A particle in a convex hexagon

The vertices are A(0, 0), B(8, 0), C(10, 1), D(10, 2), E(5, 4) and F(3, 3). Bound the lowest eigenvalue λ of the continuum −∇² with hard walls.

Bounds are rounded outwards (lower ones down, upper ones up), and mean energies are rounded up. Gaps and errors come from the printed bounds.

Each side has a linear function d that vanishes on it, and a point's distance from it is d/|∇d|.

side | function | length | value at (5, 2) | length/distance
AB | d₁ = y | 8 | 2 | 4
BC | d₂ = 2y + 8 − x | √5 | 7 | 5/7
CD | d₃ = 10 − x | 1 | 5 | 1/5
DE | d₄ = 30 − 2x − 5y | √29 | 10 | 29/10
EF | d₅ = x + 3 − 2y | √5 | 4 | 5/4
FA | d₆ = x − y | 3√2 | 3 | 2

The area is S = 25.5, the perimeter P = 23.0999, and the last column adds up to Q = 11.064. As 9d₁ + d₄ + 2d₅ = 36, the inradius is R ≤ 36/(9 + √29 + 2√5) ≤ 1.910. With j = 2.4048255… the first zero of J₀, the classical inequalities for convex regions give:

name | inequality | bound
Hersch | λ ≥ (π/2R)² | 0.6763
Makai | λ ≥ (πP/4S)² | 0.5061
Faber–Krahn | λ ≥ πj²/S | 0.7124
Pólya–Szegő | λ ≤ j²Q/2S | 1.255
Pólya | λ ≤ (πP/2S)² | 2.025

Next, |∇ψ|² = (1/10)(∂xψ + 3∂yψ)² + (1/10)(3∂xψ − ∂yψ)². The longest chords in these directions are (4/3)×(1, 3) (between E and (11/3, 0)) and (11/5)×(3, −1) (between F and (48/5, 4/5)). On a chord t×v, the squared derivative along v costs at least π²/t², so λ ≥ π²(9/160 + 5/242) ≥ 0.7590.

Barta's bound is the infimum of −∇²φ/φ for a positive φ. With φ = d₁ d₃^0.8 d₄^0.6 d₅^0.3 d₆^0.7 that ratio is

0.16/d₃² + 6.96/d₄² + 1.05/d₅² + 0.42/d₆² + 6/(d₁d₄) + 1.2/(d₁d₅) + 1.4/(d₁d₆) − 1.92/(d₃d₄) + 0.48/(d₃d₅) + 1.12/(d₃d₆) − 2.88/(d₄d₅) − 2.52/(d₄d₆) − 1.26/(d₅d₆).

Exact Bernstein coefficients on 20 triangles show it to be at least 0.651. At (5.2, 2.3), where d = (2.3, 7.4, 4.8, 8.1, 3.6, 2.9), it is 0.6530. This bound is below Faber–Krahn's.

Crouzeix–Raviart elements prove λ₂ ≥ 1.73, so Temple's bound is mean − variance/(1.73 − mean). The trial states are d₁d₂d₃d₄d₅d₆ times a polynomial. The mean energy and variance below belong to the polynomial that is best for Temple, and Rayleigh's upper bound has its own.

degree | terms | mean | variance | Temple | Rayleigh | gap/Rayleigh | time
0 | 1 | 1.285 | 1.31 | no bound | 1.285 | – | 8 ms
1 | 3 | 1.118 | 0.475 | 0.341 | 1.105 | 69% | 10 ms
2 | 6 | 1.087 | 0.432 | 0.415 | 1.059 | 61% | 10 ms
4 | 15 | 1.090 | 0.284 | 0.646 | 1.037 | 38% | 20 ms
6 | 28 | 1.097 | 0.213 | 0.760 | 1.033 | 26% | 30 ms
8 | 45 | 1.094 | 0.1763 | 0.816 | 1.0315 | 21% | 60 ms

Lehmann–Goerisch with 751 quintic finite-element functions gives 1.030053 ≤ λ ≤ 1.030056. Measured from the latter, Temple's error at degree 8 is about 150 times Rayleigh's. At F, with 161.6°, ψ grows as r^1.11, but these polynomials as r².